23 free fermions in a polyomino of 14 squares

· · · A B ·
C D E F G H
I J K L M ·
· N · · · ·

A to N are unit squares. Spinless fermions fill the lowest 23 levels λₙ of the continuum −∇² in their union, which has hard walls. Bound each level and the total energy. Which particle numbers close a shell?

Bounds, including those on the gaps between levels, are rounded outwards (lower ones down, upper ones up). Gaps and percentages come from the printed bounds.

With area 14, the Li–Yau bound on the sum is 2π×23²/14 ≥ 237.4. Cutting the region into rectangles, and freeing each side that isn't entirely wall, lowers every level. A rectangle's levels are π² times the sum of (half-waves/length)² along x and y:

piece | size | hard on | levels/π²
ABFGLM | 2×3 | bottom, top | 0 + (1/3)² = 1/9; (1/2)² + (1/3)² = 13/36; 0 + (2/3)² = 4/9; (1/2)² + (2/3)² = 25/36; 0 + 1 = 1; 1 + (1/3)² = 10/9; (1/2)² + 1 = 5/4; 1 + (2/3)² = 13/9; 0 + (4/3)² = 16/9; 1 + 1 = 2; (1/2)² + (4/3)² = 73/36; too high: (3/2)² + (1/3)² = 85/36
CDEIJK | 3×2 | left, top | (1/6)² + (1/4)² = 13/144; (1/2)² + (1/4)² = 5/16; (1/6)² + (3/4)² = 85/144; (5/6)² + (1/4)² = 109/144; (1/2)² + (3/4)² = 13/16; (5/6)² + (3/4)² = 181/144; (7/6)² + (1/4)² = 205/144; (1/6)² + (5/4)² = 229/144; (1/2)² + (5/4)² = 29/16; (7/6)² + (3/4)² = 277/144; too high: (5/6)² + (5/4)² = 325/144
H | 1×1 | right, bottom, top | (1/2)² + 1 = 5/4; too high: (3/2)² + 1 = 13/4
N | 1×1 | left, right, bottom | 1 + (1/2)² = 5/4; too high: 1 + (3/2)² = 13/4

Hard partitions raise every level:

piece | size | levels/π²
AB | 2×1 | (1/2)² + 1 = 5/4; 1 + 1 = 2; too high: (3/2)² + 1 = 13/4
CDEFGIJKLM | 5×2 | (1/5)² + (1/2)² = 29/100; (2/5)² + (1/2)² = 41/100; (3/5)² + (1/2)² = 61/100; (4/5)² + (1/2)² = 89/100; (1/5)² + 1 = 26/25; (2/5)² + 1 = 29/25; 1 + (1/2)² = 5/4; (3/5)² + 1 = 34/25; (4/5)² + 1 = 41/25; (6/5)² + (1/2)² = 169/100; 1 + 1 = 2; (7/5)² + (1/2)² = 221/100; (1/5)² + (3/2)² = 229/100; (2/5)² + (3/2)² = 241/100; (6/5)² + 1 = 61/25; (3/5)² + (3/2)² = 261/100; (8/5)² + (1/2)² = 281/100; (4/5)² + (3/2)² = 289/100; (7/5)² + 1 = 74/25; too high: 1 + (3/2)² = 13/4
H, N | 1×1 | 1 + 1 = 2; too high: 1 + 2² = 5

Crouzeix–Raviart levels μₙ on triangles of diameter at most h give 1/λₙ ≤ 1/μₙ + (0.1893h)² (Liu). This proves λ₂₇ ≥ 30.6, which lets the Lehmann–Goerisch method turn 26 piecewise polynomial Ritz functions into lower bounds. Level by level, there are four lower bounds and two upper ones:

n | ≥ cut | ≥ enclosing 6×4 box | ≥ Liu | ≥ Lehmann | ≤ Ritz | ≤ partitioned
1 | 0.89 | 0.89 | 2.34 | 2.35580 | 2.35581 | 2.87
2 | 1.09 | 1.71 | 3.24 | 3.26274 | 3.26276 | 4.05
3 | 3.08 | 2.74 | 5.12 | 5.14556 | 5.14558 | 6.03
4 | 3.56 | 3.08 | 6.67 | 6.70129 | 6.70131 | 8.79
5 | 4.38 | 3.56 | 7.82 | 7.88373 | 7.88375 | 10.27
6 | 5.82 | 4.93 | 9.02 | 9.10974 | 9.10978 | 11.45
7 | 6.85 | 5.00 | 10.25 | 10.31914 | 10.31917 | 12.34
8 | 7.47 | 5.82 | 10.91 | 10.98408 | 10.98410 | 12.34
9 | 8.01 | 6.64 | 12.80 | 12.87687 | 12.87688 | 13.43
10 | 9.86 | 6.85 | 13.45 | 13.54137 | 13.54139 | 16.19
11 | 10.96 | 7.47 | 14.25 | 14.36081 | 14.36085 | 16.68
12 | 12.33 | 8.01 | 14.61 | 14.71503 | 14.71506 | 19.74
13 | 12.33 | 9.32 | 16.51 | 16.62654 | 16.62657 | 19.74
14 | 12.33 | 9.93 | 16.97 | 17.10230 | 17.10234 | 19.74
15 | 12.40 | 10.14 | 19.29 | 19.48238 | 19.48243 | 19.74
16 | 14.05 | 10.48 | 19.60 | 19.73920 | 19.73921 | 21.82
17 | 14.25 | 10.96 | 20.72 | 20.93242 | 20.93249 | 22.61
18 | 15.69 | 12.33 | 21.76 | 21.99335 | 21.99343 | 23.79
19 | 17.54 | 12.33 | 22.59 | 22.81619 | 22.81634 | 24.09
20 | 17.88 | 12.40 | 23.72 | 23.97826 | 23.97845 | 25.76
21 | 18.98 | 14.05 | 24.76 | 25.08194 | 25.08226 | 27.74
22 | 19.73 | 14.25 | 26.22 | 26.53014 | 26.53078 | 28.53
23 | 20.01 | 15.42 | 26.77 | 27.13092 | 27.13151 | 29.22

Below, bracketing sums the cut and partitioned columns, and the finer Liu row and the last row sum theirs. The other rows are separate runs. Rows with a polynomial degree use Lehmann–Goerisch and Ritz, on meshes that are plain or graded towards the re-entrant corners. Liu's totals are compared with the last upper bound.

method | size | total ≥ | total ≤ | gap/upper | time
bracketing | 4 and 4 pieces | 249 | 397 | 37% | –
Liu, h = 0.35 | 632 edges | 311.7 | – | 12% | 0.1 s
Liu, h = 0.088 | 10592 edges | 349.3 | – | 0.96% | 2.6 s
degree 2 | 185 functions | no bound, as Ritz value 26 is 31.54 | 367.2 | – | 20 ms
degree 3 | 445 functions | 348.3 | 353.6 | 1.5% | 60 ms
degree 3, graded | 955 functions | 351.1 | 353.1 | 0.57% | 0.1 s
degree 5, graded | 4201 functions | 352.6698 | 352.6723 | 0.00071% | 0.5 s

With λ₂₄ ≥ 28.54460, the lower bounds' mean spacing is 1.14. The widest proved gaps follow 14 particles (at least 2.38, or 2.1 spacings), twelve particles (at least 1.91, or 1.7 spacings) and eight particles (at least 1.89, or 1.7 spacings). Even the narrowest, after 15 particles, is at least 0.25, so all 23 levels are simple.